Diffusion coefficient of a lattice gas whose particles have two internal states

Each site of an infinite chain is empty (0) or holds one particle, in state X or Y. Strings of adjacent sites change at these rates:
X0 ⇌ 0X: 2 both ways
Y0 ⇌ 0Y: 1 both ways
X ⇌ Y: 1/2 both ways
XX ⇌ YY: 1 both ways
In equilibrium the sites are independent, and 0, X, Y have probabilities 1/3, 1/3, 1/3. Particles are conserved, so there is no gap: if nothing else is conserved, hydrodynamics predicts that a wave of small wave number k relaxes at the rate Dk². Bound the Green–Kubo coefficient D.

Bounds are rounded outwards (lower ones down, upper ones up). Percentages come from the printed bounds, and the one after “at least” is rounded down.

The density is 2/3, and the particle number's variance per site is χ = 2/9. By the Varadhan–Spohn formula, Dχ is the infimum of ΣPc(d + δG)². The sum is over the forward moves, of probability P, rate c and particle displacement d, and δG is the change in any weighted count G of local patterns. G = 0 gives Dχ ≤ (1/9)(2) + (1/9) = 1/3, so D ≤ 3/2.

Upper bounds. Let N count a pattern, with * for any site. Scaling one count optimally removes b²/A, where b = ΣPc·d·δG and A = ΣPc·δG². For G = N(XY) − N(YX), the flux Pc splits by (d, δG), apart from (0, 0), as (0, −1): 5/81, (0, 1): 5/81, (1, −2): 1/81, (1, −1): 4/81, (1, 0): 4/27, (1, 1): 8/81, (1, 2): 2/81. The distinct gains from a pattern of up to 3 sites that contains no 0, alone or less its mirror image:
G | b | A | D ≤
N(XY) | 1/27 | 19/81 | 1.474
N(XXY) | 1/81 | 185/1458 | 1.495
N(XY) − N(YX) | 2/27 | 34/81 | 1.442
N(XXY) − N(YXX) | 2/81 | 133/729 | 1.485
Together, N(XY) − N(YX), N(X*Y) − N(Y*X) and N(XYY) − N(YYX) have A = [[306,−72,102], [−72,342,78], [102,78,133]]/729 and b = (2/27, 0, 2/81). The weights −A⁻¹b = (−0.210, −0.0578, 0.0595) remove b·A⁻¹b, and give D ≤ 1.437.

Lower bounds. Take other reversible rates a, of either sign, on the same moves, such that forward minus backward rates in a window equal h(window less its last site) − h(window less its first). Then ΣPa·δG = 0 for every G, and Cauchy–Schwarz gives Dχ ≥ (ΣPad)²/Σ(Pa²/c).
With each rule padded to 2 sites (an odd extra site goes on the right), take a = 20 for X0→0X, 19 for Y0→0Y, 1 for XX→YX, 1 for XY→YY, −1 for XX→YY, and otherwise 0. Then h = 20[X] + 19[Y], where brackets test a pattern. So Dχ ≥ (13/3)²/(566/9), and D ≥ 1.343.
With each rule padded to 3 sites (an odd extra site goes on the right), take a = 9 for X00→0X0, 9 for X0X→0XX, 9 for X0Y→0XY, 7 for Y00→0Y0, 7 for Y0X→0YX, 7 for Y0Y→0YY, 1 for 0XX→0YX, 1 for 0XY→0YY, −1 for XX0→XY0, −1 for YX0→YY0, and otherwise 0. Then h = 9[X*] − [XX] − [XY] + 7[Y*] + [YX] + [YY]. So Dχ ≥ (16/9)²/(553/54), and D ≥ 768/553.

Optimizing over all patterns, or all such rates, within a window:
sites | independent choices of a | D ≥ | D ≤ | seconds
2 | 2 | 1.343 | 1.4412 | <0.01
3 | 4 | 1.3888 | 1.4349 | 0.01
4 | 15 | 1.422 | 1.4338 | 0.09
5 | 41 | 1.4287 | 1.4336 | 0.8
6 | 128 | 1.4320 | – | 0.8

So 1.4320 ≤ D ≤ 1.4336, a width of 0.11% of the upper bound. The uncorrelated estimate G = 0 is too high by at least 4.6%. With the same rates at other densities (a on 5 sites, G on 4):
density | bound from G = 0 | D ≥ | D ≤
2/11 | 1.500 | 1.463 | 1.471
2/5 | 1.500 | 1.441 | 1.450
6/7 | 1.500 | 1.424 | 1.427
18/19 | 1.500 | 1.422 | 1.424